OHe⁹⁺ at a bond length of 0.5, 5fσ state: a lower bound for an excited state, by cutting at its nodes

An electron moves around two fixed nuclei on the z axis: A, of charge 8, at z = −0.25, and B, of charge 2, at z = 0.25. Its distances are a from A and b from B. In atomic units, without the constant Coulomb energy between A and B,
  H = −∇²/2 + V, with V = −8/a − 2/b.
Use the prolate spheroidal coordinates λ = 2(a + b) and μ = 2(a − b), and let p = λ² − μ², so that λ ≥ 1, −1 ≤ μ ≤ 1 and V = 24μ/p − 40λ/p. The eigenfunctions with angular momentum 0 about the axis can be taken to be a function of λ times a function of μ. E is the energy of the one with one node in λ and three nodes in μ, named here by its united-atom limit. Numerically, E ≈ −2.02169 (computed). The task is to prove E ≥ −2.024 without a basis set.

On functions of λ and μ, 0.125p(H + 2.024) acts as the sum of
  L = −(λ² − 1)∂²/∂λ² − 2λ∂/∂λ + 0.253λ² − 5λ and
  M = −(1 − μ²)∂²/∂μ² + 2μ∂/∂μ + 3μ − 0.253μ².
Let F be L's eigenvalue with one node, and G be M's with three nodes. If −2.024 is replaced by a higher energy, F + G falls, because p > 0, and it vanishes at E. So the claim is that F + G ≥ 0. Numerically F ≈ −11.9514 and G ≈ 11.9706, so the two lower bounds can afford to lose 0.0192 between them.

To bound an eigenvalue with n nodes, cut the range at any n points. Vanishing there is n conditions, so by the min–max principle the eigenvalue is at least the lowest of the pieces' own lowest eigenvalues, for functions that vanish at the cuts. Nothing is lost if the cuts are at the true nodes. By Barta's inequality, a piece's lowest eigenvalue is at least the infimum of w = Lφ/φ, or Mφ/φ, for any smooth φ that is positive inside it. Take φ to be exp(−S) times a factor that vanishes at the cuts, with separate coefficients in S on each piece. Each round works on one variable, and first tries moving its cuts, if any are free to move. If there are none, or that wins back too little of the loss, it adds a term instead. The terms to try are drawn at random from a short list, with some constants sized from the computed mean of λ on its outermost piece. They are judged by the total over the pieces, since moving the cuts can share out a gain. Optimized values are only computed. The losses come from the printed numbers, as does the final percentage, which is rounded up.

A hydrogen-like 5f orbital with this energy has its radial node at r ≈ 1.99. At that distance from the axis in the midplane, λ = √(1 + 16r²), so first cut at λ = 8.
On 1 ≤ λ ≤ 8, with φ = (8 − λ) exp(−αλ),
  w = −α²(λ² − 1) + (2α − 5)λ + 0.253λ² − 2α(λ² − 1)/(8 − λ) + 2λ/(8 − λ).
The best choice is α ≈ −0.109, for which inf w ≈ −15.0.
On λ ≥ 8, with φ = (λ − 8) exp(−αλ),
  w = −α²(λ² − 1) + (2α − 5)λ + 0.253λ² + 2α(λ² − 1)/(λ − 8) − 2λ/(λ − 8).
The best choice is α ≈ 0.275, for which inf w ≈ −14.5.

First cut μ at the nodes of the united atom's spherical harmonic, μ = −0.77, 0 and 0.77.
On −1 ≤ μ ≤ −0.77, with φ = (−0.77 − μ) exp(−αμ),
  w = −α²(1 − μ²) + (3 − 2α)μ − 0.253μ² − 2α(1 − μ²)/(−0.77 − μ) − 2μ/(−0.77 − μ).
The best choice is α ≈ 1.62, for which inf w ≈ 8.5.
On −0.77 ≤ μ ≤ 0, with φ = −μ(0.77 + μ) exp(−αμ),
  w = −α²(1 − μ²) + (3 − 2α)μ − 0.253μ² + (−2 + 1.54μ + 6μ²)/(μ(0.77 + μ)) − 2α(1 − μ²)(−0.77 − 2μ)/(μ(0.77 + μ)).
The best choice is α ≈ 0.893, for which inf w ≈ 10.3.
On 0 ≤ μ ≤ 0.77, with φ = μ(0.77 − μ) exp(−αμ),
  w = −α²(1 − μ²) + (3 − 2α)μ − 0.253μ² − (−2 − 1.54μ + 6μ²)/(μ(0.77 − μ)) + 2α(1 − μ²)(0.77 − 2μ)/(μ(0.77 − μ)).
The best choice is α ≈ −0.679, for which inf w ≈ 12.7.
On 0.77 ≤ μ ≤ 1, with φ = (μ − 0.77) exp(−αμ),
  w = −α²(1 − μ²) + (3 − 2α)μ − 0.253μ² + 2α(1 − μ²)/(μ − 0.77) + 2μ/(μ − 0.77).
The best choice is α ≈ −1.47, for which inf w ≈ 14.2.

Round 1. The bounds lose 3.0 on F and 3.5 on G, so work on G. The lowest piece is −1 ≤ μ ≤ −0.77. A piece's level rises as it shrinks, so adjust the cuts numerically, towards equal bounds. Rounded, the new cuts are at μ = −0.815, −0.121 and 0.71, and inf w on the pieces is 11.52, 11.55, 11.52 and 11.53.

Round 2. The bounds lose 3.0 on F and 0.45 on G, so work on F. An attempt to move the cut gains little. The piece whose bound is furthest below its own computed level is λ ≥ 8, where the best S is about 0.27λ, for which w is 72.5, −6.6, −14.2, −7.5 and 51.2 at λ = 8.2, 9.5, 12, 18.2 and 30.5. Try another term in S:
  term | inf w on each piece
  1/λ | −13.354, −12.284
  ln(λ) | −12.184, −11.561
  ln(20 + λ) | −13.244, −13.364
  1/(20 + λ) | −13.132, −12.368
Keep ln(λ), which has the highest total, so that S = αλ + β ln(λ).

Round 3. The bounds lose 0.23 on F and 0.45 on G, so work on G. An attempt to move the cuts gains little. The piece whose bound is furthest below its own computed level is −0.121 ≤ μ ≤ 0.71, where the best S is about −0.45μ, for which w is 36.46, 12.88, 11.52, 12.08 and 14.73 at μ = −0.08, 0.1, 0.29, 0.48 and 0.64. Try another term in S:
  term | inf w on each piece
  ln(2 + μ) | 11.67, 11.86, 12.21, 11.71
  μ⁶ | 11.66, 11.65, 11.56, 11.67
  μ² | 11.68, 11.98, 12.08, 11.70
  μ⁴ | 11.67, 11.75, 11.67, 11.68
  1/(2 + μ) | 11.67, 11.82, 12.26, 11.71
Keep 1/(2 + μ), which has the highest total, so that S = αμ + β/(2 + μ).

Round 4. The bounds lose 0.23 on F and 0.30 on G, so work on G. The lowest piece is −1 ≤ μ ≤ −0.815. A piece's level rises as it shrinks, so adjust the cuts numerically, towards equal bounds. Rounded, the new cuts are at μ = −0.8175, −0.1277 and 0.7146, and inf w on the pieces is 11.879, 11.874, 11.873 and 11.877.

Round 5. The bounds lose 0.23 on F and 0.098 on G, so work on F. The lowest piece is 1 ≤ λ ≤ 8. A piece's level rises as it shrinks, so adjust the cut numerically, towards equal bounds. Rounded, the new cut is at λ = 7.86, and inf w on the pieces is −11.982 and −11.977.

Round 6. The bounds lose 0.031 on F and 0.098 on G, so work on G. An attempt to move the cuts gains little. The piece whose bound is furthest below its own computed level is −0.8175 ≤ μ ≤ −0.1277, where the best S is about 1.4655μ + 0.63/(2 + μ), for which w is 12.304, 12.110, 11.877, 12.354 and 19.583 at μ = −0.78, −0.63, −0.47, −0.32 and −0.18. Try another term in S:
  term | inf w on each piece
  ln(2 + μ) | 11.905, 12.098, 11.937, 11.884
  μ⁶ | 11.906, 12.070, 11.908, 11.883
  1/(2 − μ) | 11.906, 12.133, 11.926, 11.883
Keep 1/(2 − μ), which has the highest total, so that S = αμ + β/(2 + μ) + γ/(2 − μ).

Round 7. The bounds lose 0.031 on F and 0.088 on G, so work on G. The lowest piece is 0.7146 ≤ μ ≤ 1. A piece's level rises as it shrinks, so adjust the cuts numerically, towards equal bounds. Rounded, the new cuts are at μ = −0.81814, −0.12362 and 0.71675, and inf w on the pieces is 11.9614, 11.9609, 11.9609 and 11.9611.

Round 8. The bounds lose 0.031 on F and 0.0097 on G, so work on F. An attempt to move the cut gains little. The piece whose bound is furthest below its own computed level is 1 ≤ λ ≤ 7.86, where the best S is about 0.50094λ − 2.921 ln(λ), for which w is −10.759, −11.952, −11.980, −11.970 and −11.965 at λ = 1.3, 2.9, 4.4, 5.9 and 7.3. Try another term in S:
  term | inf w on each piece
  1/λ | −11.9596, −11.9708
  ln(10 + λ) | −11.9681, −11.9708
  λ² | −11.9704, −11.9767
  1/(10 + λ) | −11.9664, −11.9711
  1/(1 + λ) | −11.9670, −11.9706
On the unbounded piece, λ² or λ³ would send w to −∞, so neither is ever used there, and the last entry in such a row is just the old bound.
Keep 1/λ, which has the highest total, so that S = αλ + β ln(λ) + γ/λ.

Round 9. The bounds lose 0.019 on F and 0.0097 on G, so work on F. The lowest piece is λ ≥ 7.86. A piece's level rises as it shrinks, so adjust the cut numerically, towards equal bounds. Rounded, the new cut is at λ = 7.863, and inf w on the pieces is −11.9636 and −11.9615.

Round 10. The bounds lose 0.012 on F and 0.0097 on G, so work on F. An attempt to move the cut gains little. The piece whose bound is furthest below its own computed level is 1 ≤ λ ≤ 7.863, where the best S is about 0.4892λ − 2.798 ln(λ) + 0.35/λ, for which w is −11.197, −11.964, −11.958, −11.961 and −11.765 at λ = 1.3, 2.9, 4.4, 5.9 and 7.3. Try another term in S:
  term | inf w on each piece
  λ² | −11.9574, −11.9615
  ln(10 + λ) | −11.9556, −11.9612
  ln(1 + λ) | −11.9514, −11.9610
  λ³ | −11.9586, −11.9615
Keep ln(1 + λ), which has the highest total, so that S = αλ + β ln(λ) + γ/λ + δ ln(1 + λ).

Round 11. The bounds lose 0.0096 on F and 0.0097 on G, so work on G. An attempt to move the cuts gains little. The piece whose bound is furthest below its own computed level is −0.12362 ≤ μ ≤ 0.71675, where the best S is about 0.611434μ + 5.46/(2 + μ) − 0.29/(2 − μ), for which w is 13.5793, 11.9639, 11.9747, 11.9610 and 12.1204 at μ = −0.08, 0.1, 0.3, 0.48 and 0.65. Try another term in S:
  term | inf w on each piece
  μ³ | 11.9622, 11.9674, 11.9723, 11.9622
  μ⁴ | 11.9621, 11.9636, 11.9811, 11.9621
  μ² | 11.9622, 11.9685, 11.9763, 11.9622
Keep μ², which has the highest total, so that S = αμ + β/(2 + μ) + γ/(2 − μ) + δμ².

Round 12. The bounds lose 0.0096 on F and 0.0084 on G, so work on F. The lowest piece is λ ≥ 7.863. A piece's level rises as it shrinks, so adjust the cut numerically, towards equal bounds. Rounded, the new cut is at λ = 7.8651, and inf w on the pieces is −11.9544 and −11.9545.

The bounds are now about −11.9545 and 11.9622, whose sum is safely positive. So it is enough to prove F ≥ −11.958 and G ≥ 11.958. On each piece, try subsets of the terms, and keep the fewest that leave room for rounding. Round their coefficients one at a time, optimizing the rest again. With these rounded coefficients, each piece's inequality is one for a polynomial on an interval, and is proved by Bernstein subdivision:
  1 ≤ λ ≤ 7.8651: φ = (7.8651 − λ) exp(−S) with S = 0.5085λ + 2.04/λ − 3.07 ln(1 + λ) gives w ≥ −11.958
  λ ≥ 7.8651: φ = (λ − 7.8651) exp(−S) with S = 0.5027λ − 2.758 ln(λ) − 0.2 ln(1 + λ) gives w ≥ −11.958
  −1 ≤ μ ≤ −0.81814: φ = (−0.81814 − μ) exp(−S) with S = −5.336μ + 49/(2 − μ) − μ² gives w ≥ 11.958
  −0.81814 ≤ μ ≤ −0.12362: φ = (0.81814 + μ)(−0.12362 − μ) exp(−S) with S = 6.81/(2 − μ) − 0.11μ² gives w ≥ 11.958
  −0.12362 ≤ μ ≤ 0.71675: φ = (0.71675 − μ)(0.12362 + μ) exp(−S) with S = 0.816μ + 6.6/(2 + μ) − 0.15μ² gives w ≥ 11.958
  0.71675 ≤ μ ≤ 1: φ = (μ − 0.71675) exp(−S) with S = 2.534μ + 25.3/(2 + μ) − 0.4μ² gives w ≥ 11.958
Hence F + G ≥ 0, and E ≥ −2.024, which is within 0.12% of the computed E.